Exactly solvable pieces for the spin-1/2 Heisenberg model on the trellis lattice with centred triangles, J = (1, 1, 1, 1, 1)

Spins 1/2 sit on the infinite trellis lattice with centred triangles. Its 2D cell has four sites (A1, A2, B1, B2), and A1(1,0) is A1 shifted by (1,0) cells. Each cell's eleven bonds form five symmetry classes:
class 1, J₁ = 1: A1–A1(1,0), A2–A2(1,0) (making chains)
class 2, J₂ = 1: A1–A2, A1–A2(1,0) (making chains)
class 3, J₃ = 1: A1–A2(0,1) (making dimers)
class 4, J₄ = 1: A1–B1, A2–B2 (spokes, making dimers)
class 5, J₅ = 1: A1–B2, A1–B2(1,0), A2–B1, A2–B1(−1,0) (spokes, making chains)
H = Σ J Sᵢ·Sⱼ counts each bond once, with ħ = 1. Bound the ground-state energy per site, e.

Decimal bounds are rounded outwards (lower ones down, upper ones up). Gaps and percentages come from the printed numbers.

Let cₖ be the mean of ⟨S·S⟩ over class k. The classes have 1/2, 1/2, 1/4, 1/2 and 1 bonds per site, so e = (1/2)c₁ + (1/2)c₂ + (1/4)c₃ + (1/2)c₄ + c₅. An operator inequality on a small piece, averaged over its symmetry copies, constrains c₁, c₂, c₃, c₄ and c₅ in any state. Minimizing e under such constraints gives a lower bound. A piece's sites are numbered as listed, and a sum of spins shares its letter with its quantum number.

Single bonds allow −3/4 ≤ c₁, c₂, c₃, c₄, c₅ ≤ 1/4, so e ≥ −33/16, with the optimum c = (−3/4, −3/4, −3/4, −3/4, −3/4).

Stars.
(a) On the five-arm star {A1, B1, B2, A1(1,0), A1(−1,0), B2(1,0)}, K = S₂+…+S₆ and T = S₁+K give S₁·K = (1/2)T(T+1) − (1/2)K(K+1) − 3/8, with minimum −7/4 at (K, T) = (5/2, 2) (next −5/4 at (3/2, 1), then −3/4 at (1/2, 0)). Its bonds 1–4, 1–5 (class 1), 1–2 (class 4) and 1–3, 1–6 (class 5) give 2c₁ + c₄ + 2c₅ ≥ −7/4, which the last optimum's −15/4 violates.
(b) On the six-arm star {A1, A2, B1, B2, A2(1,0), A2(0,1), B2(1,0)}, K = S₂+…+S₇ and T = S₁+K give S₁·K = (1/2)T(T+1) − (1/2)K(K+1) − 3/8, with minimum −2 at (K, T) = (3, 5/2) (next −3/2 at (2, 3/2), then −1 at (1, 1/2)). Its bonds 1–2, 1–5 (class 2), 1–6 (class 3), 1–3 (class 4) and 1–4, 1–7 (class 5) give 2c₂ + c₃ + c₄ + 2c₅ ≥ −2, which the last optimum's −9/2 violates.
By (a) and (b), e = (1/4)(2c₁ + c₄ + 2c₅) + (1/4)(2c₂ + c₃ + c₄ + 2c₅) ≥ −7/16 − 1/2 = −15/16, now at c = (−1/4, −1/4, −1/4, −1/4, −1/2).

Simplices.
(c) On the triangle {A1, B2, A1(−1,0)}, T = S₁+S₂+S₃ gives S₁·S₂ + S₁·S₃ + S₂·S₃ = (1/2)T(T+1) − 9/8, with minimum −3/4 at T = 1/2 (next 3/4 at 3/2). Its bonds 1–3 (class 1) and 1–2, 2–3 (class 5) give c₁ + 2c₅ ≥ −3/4, which the last optimum's −5/4 violates.
(d) The triangle {A1, A2, B2} has the levels of (c). Its bonds 1–2 (class 2), 2–3 (class 4) and 1–3 (class 5) give c₂ + c₄ + c₅ ≥ −3/4, which the last optimum's −1 violates.
The new optimum also rests on a piece of an earlier kind.
(e) On the two-arm star {A1, A1(1,0), A2(0,1)}, K = S₂+S₃ and T = S₁+K give S₁·K = (1/2)T(T+1) − (1/2)K(K+1) − 3/8, with minimum −1 at (K, T) = (1, 1/2) (next 0 at (0, 1/2), then 1/2 at (1, 3/2)). Its bonds 1–2 (class 1) and 1–3 (class 3) give c₁ + c₃ ≥ −1, which the last optimum's −1/2 satisfies.
By (e), (c) and (d), e = (1/4)(c₁ + c₃) + (1/4)(c₁ + 2c₅) + (1/2)(c₂ + c₄ + c₅) ≥ −1/4 − 3/16 − 3/8 = −13/16, now at c = (−1/4, −1/4, −3/4, −1/4, −1/4).

Complete multipartite pieces gain nothing, as c = (−1/4, −1/4, −3/4, −1/4, −1/4) still satisfies all 7 inequalities kept for these pieces, which aren't listed here.

Pieces with weighted inner bonds.
(f) On the 6-site piece {A1, A2, B1, A2(1,0), B2, A1(−1,0)}, K = S₃+S₄, L = S₅+S₆, M = K+L and T = S₁+S₂+M give S₁·S₂ + S₁·M + S₂·M + S₅·S₆ + S₃·S₄ = (1/2)T(T+1) − (1/2)M(M+1) + (1/2)L(L+1) + (1/2)K(K+1) − 9/4, with minimum −9/4 at (K, L, M, T) = (0, 0, 0, 0), (0, 1, 1, 0) and (1, 1, 2, 1) (next −5/4), up to swapping like groups of sites. Its two class-1, three class-2, two class-4 and four class-5 bonds give 2c₁ + 3c₂ + 2c₄ + 4c₅ ≥ −9/4, which the last optimum's −11/4 violates.
(g) On the 7-site piece {A1, B1, A2(0,1), A2, B2, A2(1,0), B2(1,0)}, K = S₄+S₅, L = S₆+S₇, M = S₂+S₃+K+L and T = S₁+M give 2S₁·M + S₆·S₇ + S₄·S₅ = T(T+1) − M(M+1) + (1/2)L(L+1) + (1/2)K(K+1) − 9/4, with minimum −7/2 at (K, L, M, T) = (0, 0, 1, 1/2), (0, 1, 2, 3/2) and (1, 1, 3, 5/2) (next −5/2 at (0, 1, 1, 1/2) and (1, 1, 2, 3/2)), up to swapping like groups of sites. Its bonds 1–4, 1–6 (class 2), 1–3 (class 3), 1–2, 4–5, 6–7 (class 4) and 1–5, 1–7 (class 5), counted with their weights, give 4c₂ + 2c₃ + 4c₄ + 4c₅ ≥ −7/2, which the last optimum's −9/2 violates.
(h) The 7-site piece {A1, B1, A2(0,1), B2, A1(−1,0), A1(1,0), B2(1,0)} has the levels of (g). Its bonds 1–5, 1–6 (class 1), 1–3 (class 3), 1–2 (class 4) and 1–4, 1–7, 4–5, 6–7 (class 5), counted with their weights, give 4c₁ + 2c₃ + 2c₄ + 6c₅ ≥ −7/2, which the last optimum's −9/2 violates.
(i) On the 9-site piece {A1, B1, A1(1,0), A1(−1,0), A2(0,1), A2, B2, A2(1,0), B2(1,0)}, K = S₆+S₇, L = S₈+S₉, M = S₂+S₃+S₄+S₅+K+L and T = S₁+M give 2S₁·M + S₈·S₉ + S₆·S₇ = T(T+1) − M(M+1) + (1/2)L(L+1) + (1/2)K(K+1) − 9/4, with minimum −9/2 at (K, L, M, T) = (0, 0, 2, 3/2), (0, 1, 3, 5/2) and (1, 1, 4, 7/2) (next −7/2), up to swapping like groups of sites. Its bonds 1–3, 1–4 (class 1), 1–6, 1–8 (class 2), 1–5 (class 3), 1–2, 6–7, 8–9 (class 4) and 1–7, 1–9 (class 5), counted with their weights, give 4c₁ + 4c₂ + 2c₃ + 4c₄ + 4c₅ ≥ −9/2, which the last optimum's −11/2 violates.
(j) On the 9-site piece {A1, A2(0,1), B2, A1(−1,0), A1(1,0), B2(1,0), B1, A2, A2(1,0)}, K = S₃+S₄, L = S₅+S₆, M = S₈+S₉, N = S₇+M, P = S₂+K+L+N and T = S₁+P give 6S₁·P + 2S₇·M + 3S₅·S₆ + 3S₃·S₄ = 3T(T+1) − 3P(P+1) + N(N+1) − M(M+1) + (3/2)L(L+1) + (3/2)K(K+1) − 15/2, with minimum −25/2 at (K, L, M, N, P, T) = (0, 0, 1, 1/2, 1, 1/2), (0, 0, 1, 3/2, 2, 3/2), (0, 1, 1, 1/2, 2, 3/2), (0, 1, 1, 3/2, 3, 5/2) and others (next −21/2). Its two class-1, two class-2, one class-3, one class-4 and six class-5 bonds, counted with their weights, give 12c₁ + 12c₂ + 6c₃ + 6c₄ + 22c₅ ≥ −25/2, which the last optimum's −35/2 violates.
By (f), (g), (h), (i) and (j), e = (3/38)(2c₁ + 3c₂ + 2c₄ + 4c₅) + (3/76)(4c₂ + 2c₃ + 4c₄ + 4c₅) + (9/152)(4c₁ + 2c₃ + 2c₄ + 6c₅) + (1/152)(4c₁ + 4c₂ + 2c₃ + 4c₄ + 4c₅) + (1/152)(12c₁ + 12c₂ + 6c₃ + 6c₄ + 22c₅) ≥ −27/152 − 21/152 − 63/304 − 9/304 − 25/304 = −193/304, now at c = (−1/4, −9/76, −31/76, −31/76, −11/76).

Trial states give upper bounds.
Point the spins in a plane, with A1 at 0°, A2 at 75°, B1 at 180°, B2 at 255°, and turn them by 210° and 105° per cell along the two axes. Then c₁ = (1/4)cos 150°, c₂ = (1/4)cos 75°, c₃ = (1/4)cos 180°, c₄ = (1/4)cos 180° and c₅ = (1/4)cos 105°, so e ≤ −0.3281.
Put A2 and B1 down and A1 and B2 up, reversing with each step along the first axis. Then 2 of 2, 1 of 2, 1 of 1, 2 of 2 and 2 of 4 bonds are antiparallel, so c = (−1/4, 0, −1/4, −1/4, 0) and e ≤ −5/16 = −0.3125.
On each antiparallel bond of class 1, 3, 4 or 5, with i up and j down, now apply exp(−2iθ SˣᵢSʸⱼ), and write s = sin θ, u = cos θ. These gates commute, and a partner of spin S shortens a site's mean spin by u^(2S). Summing 2S over a site's partners gives m = 5 (A1, A2) and 2 (B1, B2). With g = uᵐ⁻¹, a gated bond's ⟨S·S⟩ is multiplied by gᵢgⱼ + s(gᵢ + gⱼ), and any other's by u^(2S) for each partner that its ends don't share:
  c₁ = −(1/4)u⁸ − (1/2)su⁴
  c₂ = (1/8)u⁶ − (1/8)u¹⁰
  c₃ = −(1/4)u⁸ − (1/2)su⁴
  c₄ = −(1/4)u⁵ − (1/4)su − (1/4)su⁴
  c₅ = −(1/8)su − (1/8)su⁴
At s = 0.3, c ≈ (−0.2957, 0.0162, −0.2957, −0.3311, −0.0668) and e ≤ −0.4460.
Or isolate the braced square {A1, A2, B1, B2}, repeated in every cell. Rotation-averaged ground states make all other bonds vanish. On {A1, A2, B1, B2}, K = S₃+S₄ and T = S₁+S₂+K give S₁·S₂ + S₁·K + S₂·K = (1/2)T(T+1) − (1/2)K(K+1) − 3/4, with minimum −7/4 at (K, T) = (1, 0). So e ≤ (−7/4)/4 = −7/16 = −0.4375.

Each row keeps the pieces above it, except in the last column. Gaps run from the exact fractions above to the −0.4460 of the gated state, relative to its magnitude.
pieces added | inequalities kept for these pieces (the strongest for each left side) | e ≥ | gap | e ≥ from these and single bonds
single bonds | 10 | −2.0625 | 362% | −2.0625
stars | 70 | −0.9375 | 110% | −0.9375
simplices | 4 | −0.8125 | 82% | −0.9375
complete multipartite pieces | 7 | −0.8125 | 82% | −1.3125
pieces with weighted inner bonds | 333 | −0.6349 | 42% | −0.6349
The last column also rests on:
  2c₂ + 2c₅ ≥ −2, from equal weights on the square {A1, B1, A2, A2(1,0)} (opposite corners first)
  2c₁ + 2c₃ ≥ −2, from equal weights on the square {A1, A2(1,1), A1(1,0), A2(0,1)} (opposite corners first)
  c₁ + c₂ + 2c₄ + 2c₅ ≥ −5/2, from equal weights on the complete bipartite graph of 2 + 3 sites {A1, A2, B1, B2, A1(−1,0)}
  for simplices, e = (1/4)c₁ + (1/4)c₃ + (1/4)(c₁ + 2c₅) + (1/2)(c₂ + c₄ + c₅) ≥ −3/16 − 3/16 − 3/16 − 3/8 = −15/16
  for complete multipartite pieces, e = (1/4)c₅ + (1/8)(2c₂ + 2c₅) + (1/8)(2c₁ + 2c₃) + (1/4)(c₁ + c₂ + 2c₄ + 2c₅) ≥ −3/16 − 1/4 − 1/4 − 5/8 = −21/16
Of the inequalities kept in all rows together, 401 aren't printed above, as no bound in the table needs them.

So −0.6349 ≤ e ≤ −0.4460. The gated state leaves slack 0.7778 in (f), 1.3818 in (g), 0.6628 in (h), 1.1990 in (i) and 3.9156 in (j). Multiplied by 3/38, 3/76, 9/152, 1/152 and 1/152, that is 32.5%, 28.9%, 20.8%, 4.2% and 13.6% of the gap of 0.1889. With e ≤ −0.4460, single bonds and the lettered inequalities force −0.500 ≤ c₅ ≤ 0.233.

Varying J₂ alone also uses:
  c₁ + 2c₄ + 4c₅ ≥ −9/4, from weights 2 (1–2, 1–3, 1–4) and 1 (3–4) on the tailed triangle {B1, A1, A2, A2(1,0)}
  2c₁ + 2c₃ + 2c₄ + 3c₅ ≥ −11/4, from weights 2 (1–2, 1–3, 1–4, 1–5) and 1 (4–5) on the 5-site piece {A1, B1, A2(0,1), B2, A1(−1,0)}
  c₁ + 6c₂ + 3c₃ + 3c₄ + 2c₅ ≥ −15/4, from weights 3 (1–2, 1–3, 1–4, 1–5) and 1 (3–4, 3–5, 4–5) on the 5-site piece {A1, A2(0,1), A2, B1, A2(1,0)}
  2c₁ + 4c₂ + 4c₄ + 7c₅ ≥ −15/4, from weights 3 (4–5) and 2 (1–2, 1–3, 1–4, 1–5, 2–3, 2–4, 2–5) on the 5-site piece {A1, A2, B1, B2, A1(−1,0)}
  2c₁ + 5c₂ + 2c₄ + 2c₅ ≥ −9/4, from weights 3 (1–2) and 1 (1–3, 1–4, 1–5, 1–6, 2–3, 2–4, 2–5, 2–6) on the 6-site piece {A1, A2, B1, B2, A1(−1,0), A2(1,0)}
  4c₂ + 2c₃ + 2c₄ + 4c₅ ≥ −3, from weights 2 (1–2, 1–3, 1–4, 1–5, 1–6) and 1 (3–4, 5–6) on the 6-site piece {A1, A2(0,1), A2, B2, A2(1,0), B2(1,0)}
The bound is then a broken line:
J₂ | optimal c | e ≥
0 to 1/2 | (−3/20, 3/20, −1/4, −3/4, −3/20) | −53/80 + (3/40)J₂
1/2 to 7/11 | (−1/4, 1/12, −1/4, −3/4, −1/12) | −31/48 + (1/24)J₂
7/11 to 5/6 | (−1/4, −3/52, −17/52, −27/52, −7/52) | −125/208 − (3/104)J₂
5/6 to 31/22 | (−1/4, −9/76, −31/76, −31/76, −11/76) | −175/304 − (9/152)J₂
31/22 to 22/13 | (−1/4, −43/324, −133/324, −43/108, −5/36) | −733/1296 − (43/648)J₂
22/13 to 31/18 | (−5/28, −5/28, −11/28, −9/28, −5/28) | −59/112 − (5/56)J₂
31/18 to 2 | (−7/64, −7/32, −3/8, −1/4, −7/32) | −63/128 − (7/64)J₂